Two-electron density-matrix bounds for selenoformaldehyde (H₂CSe), (12e, 10o)

The model geometry is planar C2v, with these bond lengths in Å: C–Se 1.74; each C–H 1.10. Angle: H1–C–H2 116°. H is the Coulomb Hamiltonian of 12 electrons in the 10 natural orbitals of a ¹A₁ CASSCF/cc-pVDZ solution, with 15 inner orbitals (8 a₁, 1 a₂, 3 b₁, 3 b₂) kept full. This finite model is defined by its integrals in double precision, and its lower bounds say nothing about the continuum.

Orbitals (C2v labels; main atomic weights):
1 (b₂): Se 4p
2 (a₁): Se 4s
3 (a₁): σ(C–H); C 2s 45%, H 1s 40%
4 (b₂): σ(C–H); C 2p 55%, H 1s 44%
5 (a₁): σ(C–Se); Se 4p 47%, C 2p 40%
6 (b₁): π(C–Se); Se 4p 56%, C 2p 43%
7 (b₁): π*(C–Se); C 2p 56%, Se 4p 43%
8 (a₁): σ*(C–Se); Se 4p 44%, C 2s 23%, C 2p 19%
9 (b₂): σ*(C–H); H 1s 54%, C 2p 40%
10 (a₁): σ*(C–H); H 1s 53%, C 2s 20%

The determinant Φ with occupations |2222220000⟩ lies at −2438.7987 hartree. E is H's lowest singlet eigenvalue, in millihartree (mEh) from there, and −E will be called the correlation energy. How closely does each positivity condition bound E, and what does it forbid?

Energy bounds are rounded outwards (lower ones down, upper ones up). The gaps and percentages that follow come from the printed numbers, and are rounded down where marked ≥.

⟨H⟩ is linear in the one- and two-electron density matrices (the moments), so its minimum under conditions that every state obeys is a lower bound, here certified in interval arithmetic. The minimizing moments are called the optimum. With annihilators a, occupations n = a†a and their total N, ⟨B†B⟩ ≥ 0 for any linear combination B of monomials aa (D), a†a† (Q) or a†a (G). For aaa (T1) or a†aa (T2), the three-electron terms cancel in ⟨B†B + BB†⟩ ≥ 0. The moments are spin-invariant, and obey the sum rules ⟨X(N − 12)⟩ = ⟨XS_z⟩ = 0 for X = 1 or a†a. So the 12 electrons form 21 singlet and 45 triplet pairs, and the 8 holes 10 and 18. The 821 distinct moments fill blocks of these sizes.
operators | A₁ | A₂ | B₁ | B₂
D, Q, spin 0 | 24 | 6 | 10 | 15
D, Q, spin 1 | 14 | 6 | 10 | 15
G, spin 0 | 38 | 12 | 20 | 30
G, spin 1 | 38 | 12 | 20 | 30
T1, spin 1/2 | 105 | 60 | 70 | 95
T1, spin 3/2 | 30 | 30 | 26 | 34
T2, spin 1/2 | 320 | 180 | 212 | 288
T2, spin 3/2 | 135 | 90 | 96 | 129

H couples Φ by V = 126 mEh to a function with occupations |2222202000⟩ that lies Δ = 480 above it, so those two alone reach about Δ/2 − √(V² + Δ²/4) = −31. Full CI (3,644 ¹A₁ functions) gives a state Ψ with the leading weights |2222220000⟩ 0.914, |2222202000⟩ 0.037, |2222111100⟩ 0.013, |2211220011⟩ 0.0053, |2222020200⟩ 0.0045, |2220220020⟩ 0.0039 and occupations 1.998, 1.997, 1.980, 1.976, 1.968, 1.903, 0.101, 0.033, 0.022, 0.022. Ψ proves E ≤ −112.927 and is numerically exact, so a lower bound's gap to that is its own slack. Among cheaper upper bounds, CISD (104 functions) gives −104.8, CISDT (487 functions) gives −106.1 and CISDTQ (1,457 functions) gives −112.63.

In the ladder, Pauli caps each spin orbital at one electron. An eigenvalue is the least value of a condition's mean square over B with coefficients of norm 1, and the last column has those below −10⁻⁵ of the next two conditions, at each optimum.
conditions | E ≥ | gap | gap over −E | seconds | eigenvalues
D | −10786 | 10673.073 | 9451% | 0.3 | Q −4.8, G −29
D+Pauli | −7249 | 7136.073 | 6319% | 0.3 | Q −1.0, G −8.6
DQ | −728 | 615.073 | 545% | 0.3 | G −1.7, T1 −0.31
DG | −148.7 | 35.773 | 32% | 0.4 | Q −0.081, T1 −0.076
DQG | −132.05 | 19.123 | 17% | 0.5 | T1 −0.0090, T2 −0.014
DQG+T1 | −120.15 | 7.223 | 6.4% | 1.1 | T2 −0.0033
DQG+T2 | −113.506 | 0.579 | 0.51% | 8.6 | –
DQG+T1+T2 | −113.506 | 0.579 | 0.51% | 10 | –

D alone lets orbital 2 [Se 4s] hold 5.66 electrons, and Pauli closes 33% of the D gap.

The D+Pauli optimum violates Q, for example on orbitals 1 [Se 4p] and 2 [Se 4s]. For B = a†₁↑a†₂↓, B†B = (1−n₁↑)(1−n₂↓) = 1 − n₁↑ − n₂↓ + n₁↑n₂↓ has the rounded mean 0.000 in Ψ, but −0.917 in that optimum. In all, Q closes 91% of the D+Pauli gap. Imposing this inequality alone gives E ≥ −6976, or 4.2% of the gain from Q. All of Q on these 2 orbitals gives E ≥ −6871, or 5.8% of that gain.

The DQ optimum violates G, for example on orbitals 6 [π(C–Se)] and 7 [π*(C–Se)]. Take B₁ = a†₇↓a₆↓ and B₂ = a†₆↑a₇↑.
rounded mean of | Ψ | DQ
B₁†B₁ = n₆↓(1−n₇↓) = n₆↓ − n₆↓n₇↓ | 0.948 | 0.456
B₂†B₂ = (1−n₆↑)n₇↑ = n₇↑ − n₆↑n₇↑ | 0.047 | 0.042
B₁†B₂ = a†₆↓a₇↓a†₆↑a₇↑ = a†₆↑a†₆↓a₇↓a₇↑ | −0.189 | −0.382
In the last column the cross term's size exceeds the Cauchy–Schwarz limit √(0.456×0.042) = 0.138. For B = B₁ + B₂, ⟨B†B⟩ = 0.456 + 0.042 − 2×0.382 = −0.266, against 0.617 in Ψ. In all, G closes 97% of the DQ gap. Imposing this 2×2 block alone gives E ≥ −726, or 0.3% of the gain from G. All of G on these 2 orbitals gives E ≥ −726, or 0.3% of that gain.

The DG optimum violates Q, for example on orbital 1 [Se 4p]. For B = a†₁↑a†₁↓, B†B = (1−n₁↑)(1−n₁↓) = 1 − n₁↑ − n₁↓ + n₁↑n₁↓ has the rounded mean 0.000 in Ψ, but −0.016 in that optimum. In all, Q closes 47% of the DG gap. Imposing this inequality alone gives E ≥ −148.3, or 2.4% of the gain from Q.

The DQG optimum violates T1, for example on orbitals 3 [σ(C–H)], 6 [π(C–Se)], 7 [π*(C–Se)] and 9, 10 [σ*(C–H)]. Take B₁ = a₁₀↑a₉↓a₆↑ and B₂ = a₉↓a₇↑a₃↑ (braces are anticommutators).
rounded mean of | Ψ | DQG
{B₁†, B₁} = n₆↑n₉↓n₁₀↑ + (1−n₆↑)(1−n₉↓)(1−n₁₀↑) = 1 − n₆↑ − n₉↓ − n₁₀↑ + n₆↑n₉↓ + n₆↑n₁₀↑ + n₉↓n₁₀↑ | 0.0494 | 0.0547
{B₂†, B₂} = n₃↑n₇↑n₉↓ + (1−n₃↑)(1−n₇↑)(1−n₉↓) | 0.0067 | 0.0001
{B₁†, B₂} = −[n₉↓ + (1−n₉↓)]a†₆↑a†₁₀↑a₇↑a₃↑ = −a†₆↑a†₁₀↑a₇↑a₃↑ | 0.0090 | 0.0127
In the last column the cross term's size exceeds the Cauchy–Schwarz limit √(0.0547×0.0001) = 0.0023. For B = B₁ − 3B₂, ⟨B†B + BB†⟩ = 0.0547 + 9×0.0001 − 6×0.0127 = −0.0206, against 0.0557 in Ψ. In all, T1 closes 62% of the DQG gap. Imposing this 2×2 block alone gives E ≥ −131.97, or 0.7% of the gain from T1. All of T1 on these 5 orbitals gives E ≥ −131.53, or 4.4% of that gain.

The DQG optimum violates T2, for example on orbitals 3, 4 [σ(C–H)], 6 [π(C–Se)], 7 [π*(C–Se)] and 10 [σ*(C–H)]. Take B₁ = a†₄↓a₁₀↑a₆↑ and B₂ = a†₄↓a₇↑a₃↑.
rounded mean of | Ψ | DQG
{B₁†, B₁} = (1−n₄↓)n₆↑n₁₀↑ + n₄↓(1−n₆↑)(1−n₁₀↑) = n₄↓ − n₄↓n₆↑ − n₄↓n₁₀↑ + n₆↑n₁₀↑ | 0.0499 | 0.0550
{B₂†, B₂} = n₃↑(1−n₄↓)n₇↑ + (1−n₃↑)n₄↓(1−n₇↑) | 0.0059 | 0.0004
{B₁†, B₂} = [(1−n₄↓) + n₄↓]a†₆↑a†₁₀↑a₇↑a₃↑ = a†₆↑a†₁₀↑a₇↑a₃↑ | −0.0090 | −0.0127
In the last column the cross term's size exceeds the Cauchy–Schwarz limit √(0.0550×0.0004) = 0.0047. For B = B₁ + 3B₂, ⟨B†B + BB†⟩ = 0.0550 + 9×0.0004 − 6×0.0127 = −0.0176, against 0.0490 in Ψ. In all, T2 closes 97% of the DQG gap. Imposing this 2×2 block alone gives E ≥ −131.99, or 0.3% of the gain from T2. All of T2 on these 5 orbitals gives E ≥ −130.97, or 5.8% of that gain.

The DQG+T1 optimum violates T2, for example on orbitals 2 [Se 4s] and 7 [π*(C–Se)]. For B = a†₂↓a₇↑a₂↑, {B†, B} = n₂↑(1−n₂↓)n₇↑ + (1−n₂↑)n₂↓(1−n₇↑) = n₂↓ − n₂↑n₂↓ + n₂↑n₇↑ − n₂↓n₇↑ has the mean 0.0003 in Ψ, but −0.0002 in that optimum. In all, T2 closes 92% of the DQG+T1 gap. Imposing this inequality alone gives E ≥ −120.12, or 0.5% of the gain from T2. All of T2 on these 2 orbitals gives E ≥ −120.12, or 0.5% of that gain.

The optima's moments, here and above, are uncertified. In this selection, n with no arrow counts both spins, and S is an orbital's spin.
rounded mean of | Ψ | DQG+T1+T2 | DQG+T1 | DQG | DQ
n₁ | 1.998 | 1.998 | 1.994 | 1.993 | 1.574
n₂ | 1.997 | 1.997 | 1.996 | 1.996 | 1.954
n₃ | 1.980 | 1.979 | 1.979 | 1.971 | 1.702
n₄ | 1.976 | 1.975 | 1.971 | 1.971 | 1.677
n₅ | 1.968 | 1.967 | 1.964 | 1.963 | 1.645
n₆ | 1.903 | 1.903 | 1.900 | 1.892 | 1.621
n₇ | 0.101 | 0.101 | 0.111 | 0.120 | 0.793
n₈ | 0.033 | 0.033 | 0.037 | 0.039 | 0.390
n₉ | 0.022 | 0.023 | 0.024 | 0.028 | 0.330
n₁₀ | 0.022 | 0.022 | 0.024 | 0.028 | 0.314
a†₇↑a†₇↓a₆↓a₆↑ | −0.189 | −0.189 | −0.191 | −0.195 | −0.382
a†₈↑a†₈↓a₅↓a₅↑ | −0.071 | −0.072 | −0.072 | −0.081 | −0.182
a†₉↑a†₉↓a₄↓a₄↑ | −0.065 | −0.065 | −0.070 | −0.072 | −0.227
S₅·S₈ | −0.010 | −0.010 | −0.012 | −0.012 | −0.009
S₆·S₇ | −0.010 | −0.009 | −0.010 | −0.008 | 0.102

So −113.506 ≤ E ≤ −112.927. CISD provably holds at least 104.8/132.05 ≥ 79.3% of the correlation energy by DQG, and 104.8/113.506 ≥ 92.3% by DQG+T1+T2.